Ground-state bootstrap of a star of quartic oscillators

On the whole of ℝ⁴, with ħ = 1, H = ½(p_x² + p_y² + p_z² + p_w²) + V and
  V = 0.5(x² + y² + z² + w²) + 0.25(x⁴ + y⁴ + z⁴ + w⁴) + 3[(x² − w²)² + (x² − y²)²] + xz.
Bound the ground energy E₀ on both sides.

Bounds, including derived ones, are rounded outwards (lower ones down, upper ones up). Widths, growth factors and percentages come from the printed numbers, and keep two significant digits.

Expanded, V = 6.25x⁴ − 6x²y² − 6x²w² + 3.25y⁴ + 0.25z⁴ + 3.25w⁴ + 0.5x² + xz + 0.5y² + 0.5z² + 0.5w². The ground state is invariant under w → −w, y → −y, (x, z) → (−x, −z) and (y, w) → (w, y). The partial derivatives of V are
  V_x = 25x³ − 12xy² − 12xw² + x + z
  V_y = −12x²y + 13y³ + y
  V_z = z³ + x + z
  V_w = −12x²w + 13w³ + w
Stationarity, ⟨[H, O]⟩ = 0, gives
  O = xp_x: ⟨p_x²⟩ = 25⟨x⁴⟩ − 12⟨x²y²⟩ − 12⟨x²w²⟩ + ⟨x²⟩ + ⟨xz⟩
  O = yp_y: ⟨p_y²⟩ = −12⟨x²y²⟩ + 13⟨y⁴⟩ + ⟨y²⟩
  O = zp_z: ⟨p_z²⟩ = ⟨z⁴⟩ + ⟨xz⟩ + ⟨z²⟩
  O = xp_z − zp_x: −25⟨x³z⟩ + 12⟨xy²z⟩ + ⟨xz³⟩ + 12⟨xzw²⟩ + ⟨x²⟩ − ⟨z²⟩ = 0
So E₀ = ⟨ε⟩, with ε = 18.75x⁴ − 18x²y² − 18x²w² + 9.75y⁴ + 0.75z⁴ + 9.75w⁴ + x² + 2xz + y² + z² + w².

Every state has ⟨O†O⟩ ≥ 0, and the ground state also has ⟨O†[H, O]⟩ ≥ 0, as O cannot lower its energy. For O = ∂_x + W, with a polynomial W, these are ⟨P⟩ ≥ 0 and ⟨N⟩ ≥ 0, where
  P = xV_x + W² − W_x, N = ½V_xx − 2WV_x + 0.5|∇W|², and likewise in the other variables.

From below:
  O = ∂_x + 1.3x + 0.4z: P₁ = 25x⁴ − 12x²y² − 12x²w² + 2.69x² + 2.04xz + 0.16z² − 1.3
  O = ∂_y + 1.1y: P₂ = −12x²y² + 13y⁴ + 2.21y² − 1.1
  O = ∂_z + 0.4x + 1.2z: P₃ = z⁴ + 0.16x² + 1.96xz + 2.44z² − 1.2
  O = ∂_w + 1.1w: P₄ = −12x²w² + 13w⁴ + 2.21w² − 1.1
  ε − 0.5P₁ − 0.5P₂ − 0.5P₃ − 0.5P₄ = 6.25x⁴ − 6x²y² − 6x²w² + 3.25y⁴ + 0.25z⁴ + 3.25w⁴ − 0.425x² − 0.105y² − 0.3z² − 0.105w² + 2.35
This equals 2.1 + vᵀGv, where the positive pivots of G's Gaussian elimination show that it is a sum of squares:
  v = (w², z², y², x², 1), G = [3.25, 0, 0, −3, −0.0525; 0, 0.25, 0, 0, −0.15; 0, 0, 3.25, −3, −0.0525; −3, 0, −3, 6.25, −0.2125; −0.0525, −0.15, −0.0525, −0.2125, 0.25], pivots ≈ 3.3, 0.25, 3.3, 0.71, 0.024
Hence E₀ ≥ 2.1.

From above:
  O = ∂_x + 9x: N₅ = −450x⁴ + 216x²y² + 216x²w² + 19.5x² − 18xz − 6y² − 6w² + 41
  O = ∂_y + 6.4y: N₆ = 153.6x²y² − 166.4y⁴ − 6x² + 6.7y² + 20.98
  O = ∂_z + 1.9z: N₇ = −3.8z⁴ − 3.8xz − 2.3z² + 2.305
  O = ∂_w + 6.4w: N₈ = 153.6x²w² − 166.4w⁴ − 6x² + 6.7w² + 20.98
  −ε − 0.06N₅ − 0.09N₆ − 0.3N₇ − 0.09N₈ = 8.25x⁴ − 8.784x²y² − 8.784x²w² + 5.226y⁴ + 0.39z⁴ + 5.226w⁴ − 1.09x² + 0.22xz − 1.243y² − 0.31z² − 1.243w² − 6.9279
This equals −10.5 + vᵀGv:
  v = (w², z², y², xz, x², 1), G = [5.226, 0, 0, 0, −4.392, −0.6215; 0, 0.39, 0, 0, −0.1, −0.155; 0, 0, 5.226, 0, −4.392, −0.6215; 0, 0, 0, 0.2, 0, 0.11; −4.392, −0.1, −4.392, 0, 8.25, −0.545; −0.6215, −0.155, −0.6215, 0.11, −0.545, 3.5721], pivots ≈ 5.2, 0.39, 5.2, 0.20, 0.84, 0.15
Hence E₀ ≤ 10.5.

Give weight 1 to x, y, z and w and weight 2 to each momentum. Both conditions, for all O up to a total weight, and stationarity, for products of two such O, form a semidefinite program in the moments. Its least and greatest ⟨H⟩ bound E₀, and its duals are checked exactly. The width between the bounds is relative to the zero-point energy, E₀ − min V ≈ 3.67.

constraints | free moments | lower | upper | width | seconds
⟨V⟩ with position moments only | 14 | −0.0001 | none | — | 0.06
weight 2, without ⟨O†[H, O]⟩ ≥ 0 | 13 | 2.12 | none | — | 0.09
weight 2 (19 operators) | 13 | 2.12 | 9.91 | 2.1 | 0.1
weight 3 (55 operators) | 38 | 3.642 | 3.98 | 0.092 | 0.5
weight 4 (140 operators) | 88 | 3.66642 | 3.6758 | 0.0026 | 3
weight 5 (316 operators) | 197 | 3.667115 | 3.667191 | 2.1×10⁻⁵ | 25

Trial states give E₀ ≤ 3.711 (Hartree product) and E₀ ≤ 3.667129 (15 oscillator states a variable). The bootstrap's upper bound passes the first at weight 4.

With constraints left out at weight 4, each bound's distance from the opposite end of the best interval, [3.667115, 3.667129], grows by the factor in brackets:

restriction | lower | upper
no product of two momenta | 3.6641 (×4.3) | 3.678 (×1.3)
no O above weight 2 mixes variables | 3.42 (×350) | 4.41 (×86)
no O above weight 2 mixes three variables | 3.66636 (×1.1) | 3.679 (×1.4)
⟨O†O⟩ only without momenta | 2.52 (×1600) | 4.43 (×88)
⟨O†[H, O]⟩ ≥ 0 only to weight 3, stationarity kept | 3.642 (×35) | 3.98 (×36)

The same constraints bound other means. The further columns are uncertified.

mean of | certified at weight 4 | a loose optimum at weight 2, without ⟨O†[H, O]⟩ ≥ 0 | Hartree product state
x² | [0.1886, 0.1917] | 0.45 | 0.18
y² | [0.2110, 0.2131] | 0.44 | 0.21
z² | [0.36406, 0.36484] | 0.49 | 0.35
x²y² | [0.0451, 0.0465] | 0.20 | 0.038
z²w² | [0.0770, 0.0781] | 0.22 | 0.074
y²w² | [0.0451, 0.0467] | 0.19 | 0.043
x⁴ | [0.0943, 0.0957] | 0.20 | 0.086
p_x² | [1.4268, 1.4367] | 0.63 | 1.44

The covariance of x² and y² is in [0.0042, 0.0068], so they are correlated. O = −0.2x + z + 0.04x³ − 0.01x²z − 0.03xy² − 0.03xw² has zero mean, ⟨O[H, O]⟩ ≤ 0.5168 and ⟨O²⟩ ≥ 0.3828, so E₁ − E₀ ≤ 1.351 (diagonalization gives 1.342). A Gaussian with variances 0.17, 0.19, 0.35 and 0.19 gives E₀ ≤ 3.809, above the best upper bound by 3.9% of the zero-point energy.